Moment hierarchy for the spin-3/2 Heisenberg model on the anisotropic kagome lattice, J = (1, 0.3)

Spins 3/2 sit on the infinite anisotropic kagome lattice. Its 2D cell has three sites (A, B1, B2), and B1(0,1) is B1 shifted by (0,1) cells. Each cell's six bonds form two symmetry classes:
class 1, J₁ = 1: A–B1, A–B1(0,1), A–B2, A–B2(−1,1) (making a connected net)
class 2, J₂ = 0.3: B1–B2, B1–B2(−1,0) (making chains)
H = Σ J Sᵢ·Sⱼ counts each bond once, with ħ = 1. Bound the ground-state energy per site, e.

Bounds and proved ranges are rounded outwards (lower ends down, upper ends up), and a tiny safety margin can shift even round values. Gaps and percentages come from the printed numbers.

Let c₁, c₂ be the means of ⟨S·S⟩ over each class. Then e = (4/3)c₁ + 0.2 c₂. Squares give a first bound. Their four-spin terms cancel by S×S = iS, and an unbonded pair is given its extreme S·S.
Let S be A's spin, and L₁ the sum over B1, B1(0,1), B2, B2(−1,1). For U = −5.5 S − 1.5 L₁ + iS×L₁ and V = 8.3 + S·L₁,
  0 ≤ U†·U + V² = 182.3275 + 40.1 S·L₁ + 6L₁².
On average S·L₁ = 4c₁ and L₁² ≤ 33 + 4c₂, so 160.4 c₁ + 24c₂ ≥ −380.3275.
Let S be B1's spin, and L₁ the sum over A, A(0,−1) and L₂ the sum over B2, B2(−1,0). For U = −5.5 S − 1.5 L₁ − 1.5 L₂ + iS×(L₁ + L₂) and V = 8.2 + S·(L₁ + L₂),
  0 ≤ U†·U + V² = 180.6775 + 39.9 S·L₁ + 39.9 S·L₂ + 6L₁² + 12L₁·L₂ + 6L₂².
On average S·L₁ = 2c₁, S·L₂ = 2c₂, L₁² ≤ 12, L₁·L₂ ≤ 4.5 + 2c₁ and L₂² ≤ 12, so 103.8 c₁ + 79.8 c₂ ≥ −378.6775.
Multiplying by 0.008308 and 97/12500000 and adding gives e ≥ −3.1627 + R, with the remainder R = −0.00008 c₁ − 0.00002 c₂ (rounded away from zero). Since c₁ ≤ 9/4 and c₂ ≤ 9/4, R ≥ −0.00023. So e ≥ −3.1630.

Any state bounds e from above. These repeat a unit along the given cell vectors, perhaps with commuting or disjoint gates on top, so that interval arithmetic can evaluate them on the infinite lattice.
optimized unit | repeated by | e ≤
three unentangled spins | (1,0) (0,1) | −2.55 + 10⁻⁶
three spins with 6 commuting gates exp(−iθSᶻSᶻ), one a bond, in local axes | (1,0) (0,1) | −2.9202
three 8-site clusters | (2,0) (2,−4) | −2.8360
three 8-site clusters joined by ten 2-site gates | (2,0) (2,−4) | −2.9520

The matrix ⟨P†Q⟩ over any list of operators is positive semidefinite in every state. A ground state averaged over symmetries keeps its energy, so entries can be equated under translations and 4 point operations, and many vanish or coincide by spin symmetries and time reversal. Optimizing over the remaining entries, or moments, is a semidefinite program, whose dual certificate is verified in interval arithmetic. Lists are centred on A and B1, with 1 included, and reach is the sum of an operator's sites' distances from the centre, in bonds. For example, with A, B1, B2 as sites 0 to 2, the matrix's real part, summed over components, includes
P \ Q | S₀ | S₁ | S₂ | iS₀×S₁ | iS₀×S₂
S₀ | 15/4 | c₁ | c₁ | −c₁ | −c₁
S₁ | c₁ | 15/4 | c₂ | c₁ | 0
S₂ | c₁ | c₂ | 15/4 | 0 | c₁
iS₀×S₁ | −c₁ | c₁ | 0 | 225/16 − c₁ − ⟨(S₀·S₁)²⟩ | (15/4)c₂ − Re⟨(S₀·S₁)(S₀·S₂)⟩
iS₀×S₂ | −c₁ | 0 | c₁ | (15/4)c₂ − Re⟨(S₀·S₁)(S₀·S₂)⟩ | 225/16 − c₁ − ⟨(S₀·S₂)²⟩

rung | operators added (how many at each centre) | moments | e ≥ | relative gap to −2.9520 | uncertified c₁, c₂ | seconds
1 | Sᵢ to reach 1 (5+5) | 7 | −4.2501 | 44% | −3.75, 3.75 | <0.1
2 | Sᵢ to reach 4 (45+45) | 88 | −4.2501 | 44% | −3.75, 3.75 | <0.1
3 | Sᵢ·Sⱼ on bonds to reach 4 (18+18) | 145 | −4.2501 | 44% | −3.75, 3.75 | <0.1
4 | Sᵢ×Sⱼ on bonds to reach 6 (44+44) | 413 | −3.0766 | 4.2% | −2.62, 2.08 | 0.2
5 | rank-2 SᵢSⱼ on bonds to reach 4 (18+18) | 413 | −3.0766 | 4.2% | −2.62, 2.08 | 0.2
6 | products of spins two steps apart to reach 3 (60+60) | 1067 | −3.0149 | 2.1% | −2.57, 2.09 | 0.9
7 | three-spin products to reach 2 (24+24) | 1383 | −3.0081 | 1.9% | −2.57, 2.09 | 1
8 | Sᵢ to reach 5 (67+67); Sᵢ·Sⱼ on bonds to reach 8 (76+76); Sᵢ×Sⱼ on bonds to reach 8 (76+76); rank-2 SᵢSⱼ on bonds to reach 8 (76+76); products of spins two steps apart to reach 4 (114+114); three-spin products to reach 6 (168+168) | 6828 | −3.0019 | 1.7% | −2.56, 2.08 | 120
Rank 2 is the symmetric traceless part of the tensor product, and pairs two steps apart get all three products. Three-spin products live on connected triples, as Sᵢ(Sⱼ·Sₖ) and Sᵢ·(Sⱼ×Sₖ). The levels of a bond require −c₂ ≥ −2.25, but rungs 1, 2 and 3 have −3.75, −3.75 and −3.75. Rung 4 has −2.08.

Starting from rung 7's −3.0081, each group of operators is either dropped or extended by one shell, and the extensions' gains were used to choose rung 8:
operators | e ≥ if dropped | next reach (how many) | moments | e ≥ if extended
Sᵢ | −3.0465 | 5 (67+67) | 1663 | −3.0077
Sᵢ·Sⱼ on bonds | −3.0168 | 5 (34+34) | 1505 | −3.0076
Sᵢ×Sⱼ on bonds | −3.1846 | 7 (64+64) | 1695 | −3.0071
rank-2 SᵢSⱼ on bonds | −3.0081 | 5 (34+34) | 1505 | −3.0081
products of spins two steps apart | −3.0145 | 4 (114+114) | 1907 | −3.0073
three-spin products | −3.0149 | 3 (56+56) | 1752 | −3.0051
Dropping Sᵢ×Sⱼ on bonds costs most, 0.1765 or 315% of that rung's gap. Of the extensions that were run, that of three-spin products gains most, 0.003 or 5.3% of that rung's gap.

Rung 8 raises the −3.1630 worked out above to −3.0019, with a separate certificate that isn't printed. So −3.0019 ≤ e ≤ −2.9520, which is 0.4020 to 0.4519 below the unentangled state's −2.55. Diagonalizing 9 sites with periods (1,1) (1,−2) gives an uncertified −3.0283, which the lower bound rules out for the infinite lattice. Minimizing and maximizing a mean under rung 7 and e ≤ −2.9520 bounds it too.
symmetry-averaged mean | rung 8, uncertified | best trial state | proved range
c₁ | −2.564 | −2.527 | −2.573 to −2.438
c₂ | 2.082 | 2.085 | 1.499 to 2.207
S·S on A–B1(1,0) (2 steps) | −1.786 | not run | −2.167 to −0.790
S·S on A–A(0,1) (2 steps) | 1.812 | not run | 1.293 to 2.106
S·S on A–A(1,0) (3 steps) | 1.603 | not run | 0.090 to 2.145
S·S on A–B1(−1,0) (3 steps) | −1.744 | not run | −2.239 to 0.522
S·S on A–A(1,1) (4 steps) | 1.584 | not run | not run

At other values of J₂, rung 7 and a state with commuting gates, its repeating unit and angles chosen afresh for each row, give these bounds, beside the rung's uncertified means:
J₂ | e ≥ | e ≤ | relative gap | c₁ | c₂ | S·S on A–B1(1,0)
−0.3 | −3.8582 | −3.7842 | 2.0% | −2.57 | 2.15 | −1.97
−0.1 | −3.5723 | −3.4954 | 2.2% | −2.57 | 2.14 | −1.93
0.1 | −3.2886 | −3.2073 | 2.5% | −2.57 | 2.12 | −1.87
0.5 | −2.7602 | −2.6340 | 4.8% | −2.28 | 0.85 | −0.81
0.7 | −2.7829 | −2.4844 | 12% | −1.81 | −0.80 | 0.43
1.1 | −3.1318 | −2.7321 | 15% | −1.43 | −1.67 | 0.62